Frustrating spins 5/2 on a fan of 3 triangles

All 5 sites have spin s = 5/2. H = Σ J Sᵢ·Sⱼ over 7 bonds:
J = 1 on 1–2, 2–5, 3–4, 3–5
J = x on 1–5, 2–3, 4–5
As x rises from 0, bound the first point x* at which the ground state's total spin changes.

Bounds are rounded outwards (lower ones down, upper ones up), and the intercepts and slopes of the states' lines are rounded up. Percentages come from the printed bounds.

Write H = A + xB. For x ≤ 0, Lieb–Mattis applies to the sublattices {1,4,5} and {2,3}, of spins 3×5/2 = 15/2 and 2×5/2 = 5, so S = 5/2. Let E be the lowest energy with S = 5/2, and F that of the other 12 sectors. Certified diagonalization (<0.1 s) gives, at x = 0:
S | multiplets | energy ≥ | slope ⟨B⟩ ≤
1/2 | 45 | −26.427 | 10.357
3/2 | 84 | −28.001 | 13.815
5/2 | 111 | −29.487 | 17.385
7/2 | 120 | −27.179 | 17.425
9/2 | 115 | −24.234 | 17.361
11/2 | 100 | −20.646 | 17.221
The 7 sectors left out have energy ≥ −16.399.

Split B into solvable pieces, with S(…) summing spins:
  S₅·S(1,4) ≥ −(5/2)×(5 + 1) = −15
  S₂·S₃ ≥ −(5/2)×(5/2 + 1) = −8.75
So B ≥ −15 − 8.75 = −23.75. By Weyl, F ≥ −28.001 − 23.75x while E's state at x = 0 gives E ≤ −29.486 + 17.385x, so x* ≥ 1.485/41.135 ≥ 0.0361.

E and F are concave, so they lie above their chords and below their states' lines ⟨A⟩ + x⟨B⟩. The spin holds while one of E's lines is under F's chords, and has changed once one of F's lines is under E's chords. A coarse scan first finds the spin changed at x = 0.5, so start there.
x = 0.5: E ≥ −22.101 with line −25.87 + 7.539x, and F ≥ −23.472 (S = 1/2) with line −22.504 − 1.932x.
  −29.486 + 17.385x minus F's chord is −1.485 at 0 and 2.6785 at 0.5, so x* ≥ 0.5×1.485/4.1635 ≥ 0.17.
  −22.504 − 1.932x minus E's chord is 6.983 at 0 and −1.369 at 0.5, so x* ≤ 0.5×6.983/8.352 ≤ 0.42.
x = 0.3: E ≥ −24.534 with line −29.043 + 15.033x, and F ≥ −24.294 (S = 3/2) with line −27.309 + 10.057x.
  [0, 0.3] is safe: at worst, at 0.3, −24.533 < −24.294.
  −29.043 + 15.033x minus F's chord is −0.2391 at 0.3 and 1.9455 at 0.5, so x* ≥ 0.3 + 0.2×0.2391/2.1846 ≥ 0.321.
  −22.504 − 1.932x minus E's chord is 1.4504 at 0.3 and −1.369 at 0.5, so x* ≤ 0.3 + 0.2×1.4504/2.8194 ≤ 0.403.
x = 0.35: E ≥ −23.806 with line −28.718 + 14.037x, and F ≥ −23.823 (S = 3/2) with line −26.866 + 8.695x.
  −28.718 + 14.037x minus F's chord is −0.2129 at 0.3 and 0.01795 at 0.35, so x* ≥ 0.3 + 0.05×0.2129/0.23085 ≥ 0.3461.
  −26.866 + 8.695x minus E's chord is 0.2765 at 0.3 and −0.01675 at 0.35, so x* ≤ 0.3 + 0.05×0.2765/0.29325 ≤ 0.3472.

So 0.3461 ≤ x* ≤ 0.3472. The width is 0.32% of the lower end, and Weyl's bound reached 10% of that end. To first order in x, S = 3/2 would cross at (−28.001 + 29.487)/(17.385 − 13.815) ≈ 0.416. Classical spins start to cant near 0.293. Further diagonalization finds a ground state with S = 3/2 at x = 0.348; S = 1/2 at x = 0.5 and 1; S = 3/2 at x = 1.5 and 2; S = 5/2 at x = 3, 5 and 10.